Choosing N-representability conditions beyond P, Q and G: 10 electrons in 8 orbitals of the cation C=N[C+]=NO

The cation C₂H₃N₂O⁺ (SMILES C=N[C+]=NO, with its heavy atoms numbered from the left). Bond lengths in Å: C1–N2 1.25; C3–N4 1.19; C1–H6 1.09. We keep 10 electrons in 8 atom-centred combinations of RHF/6-31G orbitals, and freeze the other 26. They are 1 = sp(O), 2 = sp(C1→H6), 3 = s(H6), 4 = p(C1), 5 = p(N2), 6 = p(O), 7 = p(C3), 8 = p(N4).

H = Σ h_pq E_pq + ½ Σ (pq|rs)(E_pq E_rs − δ_qr E_ps), where E_pq = a_p†a_q + b_p†b_q, and a and b annihilate up and down electrons. Our bounds are for this finite model, defined by these rounded integrals, with h_pq = h_qp, (pq|rs) = (qp|rs) = (rs|pq) and all others zero. Repulsion integrals under 2 were replaced by their mean field. All energies are in millihartree.
h11 = −4321, h22 = −2898, h33 = −2348, h44 = −2699, h55 = −2962, h66 = −3992, h77 = −2937, h88 = −3256, h12 = 10, h13 = −6, h23 = −431, h45 = −135, h46 = 3, h47 = 15, h48 = −11, h56 = −3, h57 = −150, h58 = 12, h67 = 1, h68 = −105, h78 = −155
(11|11) = 916, (11|22) = 108, (11|33) = 98, (11|44) = 109, (11|55) = 148, (11|66) = 744, (11|77) = 215, (11|88) = 334, (22|22) = 819, (22|33) = 501, (22|44) = 622, (22|55) = 341, (22|66) = 108, (22|77) = 203, (22|88) = 144, (33|33) = 820, (33|44) = 378, (33|55) = 243, (33|66) = 99, (33|77) = 170, (33|88) = 129, (44|44) = 625, (44|55) = 358, (44|66) = 109, (44|77) = 205, (44|88) = 144, (55|55) = 768, (55|66) = 147, (55|77) = 367, (55|88) = 211, (66|66) = 809, (66|77) = 215, (66|88) = 361, (77|77) = 665, (77|88) = 376, (88|88) = 774
(16|16) = 103, (23|23) = 14, (24|24) = 72, (34|34) = 4, (45|45) = 5, (57|57) = 4, (68|68) = 3, (78|78) = 5
(11|12) = 2, (11|57) = −3, (11|58) = 2, (11|67) = 4, (11|68) = −10, (11|78) = −3, (22|12) = 2, (22|23) = 5, (22|45) = −13, (22|46) = −2, (22|47) = 3, (22|48) = 3, (22|57) = −3, (22|58) = 2, (22|78) = −2, (33|23) = 26, (33|45) = −6, (33|47) = 2, (44|23) = −10, (44|45) = −7, (44|46) = −2, (44|47) = 2, (44|48) = 3, (44|57) = −4, (44|58) = 2, (44|78) = −2, (55|13) = −2, (55|23) = −9, (55|45) = −16, (55|56) = −2, (55|57) = −7, (55|58) = 10, (55|67) = 2, (55|78) = −8, (66|57) = −3, (66|58) = 2, (66|67) = 4, (66|68) = −7, (66|78) = −5, (77|12) = −2, (77|45) = −5, (77|57) = −3, (77|67) = 3, (77|68) = −4, (77|78) = −5, (88|12) = −2, (88|48) = 3, (88|57) = −8, (88|58) = 9, (88|68) = −8, (88|78) = −13
(16|18) = −5, (24|25) = −5, (24|34) = 3

How cheaply can we bound the energy E of the lowest singlet to within 0.7? The variational 2-RDM (two-electron reduced density matrix) lower bound, or bootstrap, is a semidefinite program. Its unknowns are the one- and two-body moments (expectation values), and it minimizes ⟨H⟩ under conditions that the true state meets. The moments that it finds, the minimizer, need not be those of any state. They can be taken real, and averaged over spin rotations and the changes of orbitals' signs that leave H unchanged. We start with the sum rules ⟨N⟩ = 10, ⟨E_pq N⟩ = 10⟨E_pq⟩ and ⟨S²⟩ = 0, and with ⟨O†O⟩ ≥ 0 for every O that removes two electrons (the P condition), adds two (Q) or moves one (G). At each step we try further conditions, going on to larger ones, up to a limit, if none gains much. We shortlist them by their results, and from that list keep the cheapest that meets the target, or else the cheapest that gains at least two thirds as much as the best.

For orbital 1, say, α1 = a1†a1, β1 = b1†b1, α1′ = 1 − α1, n1 = E11, q1 = n1 − 1, S1 is its spin, and s1 projects on single occupation. A configuration lists the number of electrons in each orbital. The upper bound comes from a trial state, here the lowest singlet eigenvector, at −22106.54. Its main configurations, with their weights rounded down, are 21111211 19.9%, 22011211 10.2%, 21102211 9.8%, 22002211 6.0%, 20211211 4.6%, 21111202 4.2%. Numbers are computed in floating point unless they are called proved. Proved bounds are rounded outwards. Unproved energies and gains can be off by 1 in their last digit, as we round them so that they add up. Working uses the printed numbers, an expectation value given without working uses the unrounded moments, and a 0 may be a small number rounded.

Step 1. P, Q and G give −22112.86, which leaves a gap of 6.32. We show a few of the moments, rounded, in units of 10⁻⁵. We mostly pick ones that differ a lot from the trial state's, or that a test below depends on.
moment | meaning | trial state | minimizer
s3 | s(H6) singly occupied | 56540 | 57160
q2q4 | excess electrons in sp(C1→H6) times excess electrons in p(C1) | −7479 | −8292
S2·S3 | spin correlation of sp(C1→H6) and s(H6) | −42287 | −42745
S2·S4 | spin correlation of sp(C1→H6) and p(C1) | 1638 | 2860
S3·S4 | spin correlation of s(H6) and p(C1) | −1747 | −3110
E75 | an electron from p(N2) to p(C3) | 38610 | 39063
E42² | a pair from sp(C1→H6) to p(C1) | −1554 | −2596
Against the trial state, the minimizer changes the terms of H that move no electrons by −11.4. Among the others, it saves most on moving an electron from p(N2) to p(C3) (−1.8), then a pair from sp(C1→H6) to p(C1) (−0.7), then an electron from p(N2) to p(N4) (−0.7).

To find the numbered tests, we scan thousands of simple inequalities at the minimizer, and pick a few that it breaks, favouring short ones with a large estimated gain. For contrast, we sometimes add one that it meets.

(1) X = α2 + β2 + α3 + β3 + β4 − 2 takes integer values, so X(X − 1) ≥ 0.
⟨½X(X − 1)⟩ = ⟨3 − 2 α2 − 2 β2 − 2 α3 − 2 β3 − 2 β4 + α2β2 + α2α3 + β2α3 + α2β3 + β2β3 + α2β4 + β2β4 + α3β3 + α3β4 + β3β4⟩ = 300000 − 2(59205) − 2(59205) − 2(40724) − 2(40724) − 2(35592) + 30701 + 14 + 28511 + 28511 + 14 + 19372 + 21279 + 12144 + 16149 + 14075 = −130, which is impossible. The trial state gives 56.

(2) Let T = S1 + S2 + S3, the spin of sp(O), sp(C1→H6) and s(H6), and X = s3 − s1 − s2. If just 3 is singly occupied, X = 1 and a spin is left over, so T² ≥ ¾. Otherwise X ≤ 0. So T² ≥ ¾X.
⟨T² − ¾X⟩ = ⟨(3/2) s1 + (3/2) s2 + 2 S1·S2 + 2 S1·S3 + 2 S2·S3⟩ = (3/2)(19) + (3/2)(57009) + 2(−5) + 2(−10) + 2(−42745) = 22, so it holds. The trial state gives 228.

Erdahl's T2 condition is ⟨O†O + OO†⟩ ≥ 0 for any sum O of products of a creator followed by two annihilators. The three-body terms cancel.
(3) This tests the spins and occupations of sp(C1→H6), s(H6) and p(C1) with the T2 operators u = b2†a2a3 and v = b4†a3a4, writing (u,v) for ⟨u†v + vu†⟩.
(u,u) = ⟨α2β2′α3 + α2′β2α3′⟩ = ⟨β2 − α2β2 + α2α3 − β2α3⟩ = 59205 − 30701 + 14 − 28511 = 7
(v,v) = ⟨α3α4β4′ + α3′α4′β4⟩ = ⟨β4 + α3α4 − α3β4 − α4β4⟩ = 35592 + 14075 − 16149 − 4707 = 28811
(u,v) = ⟨a2†b4†b2a4⟩ = −1907
For O = 17u + v, (O,O) = 289(7) + 28811 + 34(−1907) = −34004, which is impossible. The trial state gives 14467.

T2′ extends T2 by letting each of its two squares add its own single annihilators, on any of the same orbitals, to O. Braces limit O to some orbitals. Three sets in braces give the orbitals for each of O's three factors. We can ask that a few orbitals have a positive reduced density matrix, with only the electron numbers and spins that the other orbitals can complete. Its higher moments are new unknowns, shared with any other condition on those orbitals.
A condition's cost is its number of Lagrange multipliers: one for an equation or inequality, and r(r + 1)/2 for each spin block with r rows, which makes 6304 for P, Q and G. Its least eigenvalue is that of its matrix at the current minimizer, in the moments' units, with a row for each distinct product of operators. Its gain is the rise in the bound when we add it and solve again. A density matrix has a row for each allowed state. Higher moments are chosen to make the least eigenvalue as large as possible, even where kept conditions share them.
To search for good orbitals for a type of condition, we estimate the gains of many choices, solve with up to three of the most promising, and list the best. Other candidates may just take the orbitals of a numbered test. In all we solve with 11 conditions, and list 8.
condition | cost | least eigenvalue | gain
T2′ on {1,2} | 81 | 0.37 | 0.00
density matrix of {2,3,4} | 105 | −19 | 2.07
T2 on {4,5,7,8}†{2,3}{2,3} | 146 | −462 | 1.28
(2) for every choice of orbitals | 168 | – | 0.00
(1) for every choice of orbitals | 168 | – | 0.35
density matrices of {2,3,4}, {2,3,5} and {4,5,7} | 315 | −22 | 2.91
(3) for every choice of orbitals | 336 | – | 0.38
T2 on {2,3,4} | 423 | −228 | 0.59
We keep the density matrix of {2,3,4}, and the gap falls to 4.25.

Step 2. The unit is now 10⁻⁴.
moment | meaning | trial state | minimizer
S3·S7 | spin correlation of s(H6) and p(C3) | −23 | −1
S5·S7 | spin correlation of p(N2) and p(C3) | −958 | −1032
E75 | an electron from p(N2) to p(C3) | 3861 | 3889
E75q3 | an electron from p(N2) to p(C3), times excess electrons in s(H6) | −737 | −789
E35E73 | electrons from p(N2) to s(H6) and from s(H6) to p(C3) | −1561 | −1515

(4) This tests the amplitude for moving an electron from p(N2) to p(C3) with the T2 operators u = a5†a2a3, v = a7†a2a3 and w = a8†a2a3.
(u,u) = ⟨α2α3α5′ + α2′α3′α5⟩ = ⟨α5 + α2α3 − α2α5 − α3α5⟩ = 7
(v,v) = ⟨α2α3α7′ + α2′α3′α7⟩ = ⟨α7 + α2α3 − α2α7 − α3α7⟩ = 8
(w,w) = ⟨α2α3α8′ + α2′α3′α8⟩ = ⟨α8 + α2α3 − α2α8 − α3α8⟩ = 16
(u,v) = ⟨a7†a5 − a7†a5α2 − a7†a5α3⟩ = 17
(u,w) = ⟨a8†a5 − a8†a5α2 − a8†a5α3⟩ = −11
(v,w) = ⟨a8†a7 − a8†a7α2 − a8†a7α3⟩ = 18
For O = 2u − 2v + w, (O,O) = 4(7) + 4(8) + 16 − 8(17) + 4(−11) − 4(18) = −176, which is impossible. The trial state gives 58. Mixing in 176/234 ≈ 75% of the trial state would repair it, so alone it can close at most that much of the gap.

T1 is like T2, but for products of three annihilators. Doublet or quartet limits O to that spin.
We solve with 8 conditions, and list 6.
condition | cost | least eigenvalue | gain
(4) alone | 1 | – | 0.13
T2 on {5,7,8}†{2}{3} | 27 | −34 | 0.18
T2 on {4,5,6,7,8}†{3}{2,3} | 135 | −43 | 0.44
doublet T1 on {4,5,7}{4,5,7}{5,7,8} | 153 | −47 | 1.29
density matrices of {2,3,4}, {2,3,5} and {4,5,7} | 315 | −2.4 | 0.84
T2′ on {4,5,7} | 606 | −35 | 0.56
We keep doublet T1 on {4,5,7}{4,5,7}{5,7,8}, and the gap falls to 2.96.

Step 3. The unit is now 10⁻⁵.
moment | meaning | trial state | minimizer
q2q4 | excess electrons in sp(C1→H6) times excess electrons in p(C1) | −7479 | −8109
S3·S7 | spin correlation of s(H6) and p(C3) | −227 | 72
S5·S7 | spin correlation of p(N2) and p(C3) | −9577 | −10575
E75 | an electron from p(N2) to p(C3) | 38610 | 39277
E34E73 | electrons from p(C1) to s(H6) and from s(H6) to p(C3) | 222 | −574

(5) This tests the amplitude for moving an electron from p(C1) to p(C3) with the T2 operators u = a7†a2a3, v = a4†a2a3 and w = a8†a2a3.
(u,u) = ⟨α2α3α7′ + α2′α3′α7⟩ = ⟨α7 + α2α3 − α2α7 − α3α7⟩ = 27
(v,v) = ⟨α2α3α4′ + α2′α3′α4⟩ = ⟨α4 + α2α3 − α2α4 − α3α4⟩ = 245
(w,w) = ⟨α2α3α8′ + α2′α3′α8⟩ = ⟨α8 + α2α3 − α2α8 − α3α8⟩ = 223
(u,v) = ⟨a7†a4 − a7†a4α2 − a7†a4α3⟩ = −102
(u,w) = ⟨a8†a7 − a8†a7α2 − a8†a7α3⟩ = 78
(v,w) = ⟨a8†a4 − a8†a4α2 − a8†a4α3⟩ = 139
For O = 2u + v − w, (O,O) = 4(27) + 245 + 223 + 4(−102) − 4(78) − 2(139) = −422, which is impossible. The trial state gives 379. So alone it can close at most 422/801 ≈ 53% of the gap.

(6) X = α2 + α3 + α4 − α1′ − 1 takes integer values, so X(X − 1) ≥ 0.
⟨½X(X − 1)⟩ = ⟨1 + 2 α1′ − α2 − α3 − α4 − α1′α2 − α1′α3 − α1′α4 + α2α3 + α2α4 + α3α4⟩ = 100000 + 2(38) − 59154 − 40704 − 35762 − 38 − 38 − 14 + 51 + 21076 + 14492 = −15, which is impossible. The trial state gives 0.3.

We solve with 15 conditions, and list 10.
condition | cost | least eigenvalue | gain
(5) alone | 1 | – | 0.03
(6) alone | 1 | – | 0.08
(5) with any coefficients | 6 | −71 | 0.03
density matrix of {4,5,7} | 105 | −8.4 | 0.27
T2 on {4,5,6,7,8}†{3}{2,3} | 135 | −320 | 0.18
density matrices of {2,3,4}, {2,3,5} and {4,5,7} | 315 | −8.4 | 0.27
T2′ on {4,5,7} | 606 | −116 | 0.14
T1 on {6,7,8}{4,5,6,7}{4,5,7,8} | 796 | −398 | 1.31
T1 on {4,5,6,7,8} | 875 | −400 | 1.38
T2 on {4,5,6,8}†{4,7}{5,6,8} | 1476 | −258 | 0.44
We keep T1 on {6,7,8}{4,5,6,7}{4,5,7,8}, and the gap falls to 1.65.

Step 4. The unit is now 10⁻⁴.
moment | meaning | trial state | minimizer
S2·S7 | spin correlation of sp(C1→H6) and p(C3) | 24 | −3
S3·S4 | spin correlation of s(H6) and p(C1) | −175 | −201
S3·S7 | spin correlation of s(H6) and p(C3) | −23 | 6
E75 | an electron from p(N2) to p(C3) | 3861 | 3885
E42² | a pair from sp(C1→H6) to p(C1) | −155 | −212
Against the trial state, the minimizer changes the terms of H that move no electrons by −1.43. Among the others, it saves most on moving an electron from p(N2) to p(C3) (−0.91), then a pair from sp(C1→H6) to p(C1) (−0.41).

Three-positivity is ⟨O†O⟩ ≥ 0 for every O with terms of degree one and three, with the three-body moments as new unknowns. The Brillouin conditions are ⟨[H, E_pq]⟩ = 0, which holds in any eigenstate. The stability condition is ⟨[O†, [H, O]]⟩ ≥ 0 for every combination O of the E_pq, which keeps N and S and so can't lower the energy.
We solve with 12 conditions, and list 8.
condition | cost | least eigenvalue | gain
Brillouin conditions | 28 | – | 0.11
density matrices of {1,2,3}, {2,3,5} and {4,5,7} | 315 | −0.52 | 0.35
doublet T1 on {2}{2,3,4}{1,3,4,5,7,8} | 351 | −12 | 0.25
T2′ on {4,5,7} | 606 | −4.6 | 0.05
T1 on {4,5,6,7,8} | 875 | −4.4 | 0.07
density matrix of {3,4,5,7} | 902 | −0.29 | 0.47
three-positivity on {4,5,7} | 1094 | −6.9 | 0.14
stability condition | 2080 | – | 0.00
The last addition has cut the gain of T1 on {4,5,6,7,8} from 1.38 to 0.07. We keep the density matrices of {1,2,3}, {2,3,5} and {4,5,7}, and the gap falls to 1.30.

Step 5.
moment | meaning | trial state | minimizer
S2·S7 | spin correlation of sp(C1→H6) and p(C3) | 24 | −1
S3·S4 | spin correlation of s(H6) and p(C1) | −175 | −202
S3·S7 | spin correlation of s(H6) and p(C3) | −23 | 5
E75 | an electron from p(N2) to p(C3) | 3861 | 3881
E42² | a pair from sp(C1→H6) to p(C1) | −155 | −201

We solve with 20 conditions, and list 12.
condition | cost | least eigenvalue | gain
density matrices of {1,2,4}, {1,2,5} and {1,2,6} | 315 | 0 | 0.00
T2 on {5,6,7,8}†{4}{5,7,8} | 378 | −2.6 | 0.01
T2′ on {1,2,3} | 606 | 0 | 0.00
density matrix of {2,4,5,7} | 902 | −0.16 | 0.29
three-positivity on {1,2,4} | 1094 | 0.02 | 0.00
density matrices of {2,4,5,7} and {3,4,5,7} | 1804 | −0.16 | 0.33
T1 on {2,3,4,8}{3,4,5,7}{2,4,5,7,8} | 2421 | −56 | 0.27
T1 on {2,3,4,5,7,8} | 2695 | −56 | 0.32
quartet T2 on {2,4,5,7,8}†{2,4,5,7,8}{3,4,5,7,8} | 2850 | −51 | 0.19
T1 on {2,3,4,5,6,7,8} | 6958 | −65 | 0.51
T2′ on {2,3,4,5,6,7,8}†{2,3,4,5}{2,3,4,5} | 8904 | −70 | 0.25
T2 on {2,3,4,5,7,8}†{2,3,4}{2,3,4,5,7} | 9486 | −63 | 0.17
We keep T1 on {2,3,4,5,6,7,8}, and the gap falls to 0.79.

Step 6.
moment | meaning | trial state | minimizer
S2·S7 | spin correlation of sp(C1→H6) and p(C3) | 24 | 5
S3·S4 | spin correlation of s(H6) and p(C1) | −175 | −191
S3·S7 | spin correlation of s(H6) and p(C3) | −23 | 0
E75 | an electron from p(N2) to p(C3) | 3861 | 3874
E86 | an electron from p(O) to p(N4) | 2931 | 2940

We solve with 6 conditions, and list 5.
condition | cost | least eigenvalue | gain
density matrices of {4,5,7,8} and {5,6,7,8} | 1804 | −0.09 | 0.26
density matrices of {2,4,5,7} and {3,4,5,7} | 1804 | −0.07 | 0.12
stability condition | 2080 | – | 0.00
doublet T1 on {2,3,4,5}{2,3,4,5}{1,3,4,5,7,8} | 2346 | −0.73 | 0.01
T2′ on {5,6,7,8} | 2928 | −3.2 | 0.12
We keep the density matrices of {4,5,7,8} and {5,6,7,8}, and the gap falls to 0.53.

These six additions cost 10131, and meet the target. Leaving out each addition in turn would lose 0.12, 0.00, 0.00, 0.12, 0.28 and 0.26. So T1 on {6,7,8}{4,5,6,7}{4,5,7,8}, the costliest that the target can spare, could now be dropped, which would save 796 and leave a gap of 0.53. For comparison, P, Q and G would leave 0.78 with all of T1 at a cost of 15792, or 0.05 with all of T2′ at a cost of 164856.

For the conditions that we kept, the Lagrange multipliers write H as a constant plus terms with nonnegative expectation values (a sum-of-squares certificate, too long to print). Rounding them and the trial state, checking in exact arithmetic and rounding the result outwards proves −22107.08 ≤ E ≤ −22106.54.
Evaluating the certificate in the trial state shows where the remaining gap is, rounded so as to add up: 0.01 in P, 0.02 in Q, 0.25 in G, 0.01 in the density matrix of {2,3,4}, 0.01 in the density matrices of {1,2,3}, {2,3,5} and {4,5,7}, 0.14 in T1 on {2,3,4,5,6,7,8} and 0.09 in the density matrices of {4,5,7,8} and {5,6,7,8}. The other conditions have under 0.01 each.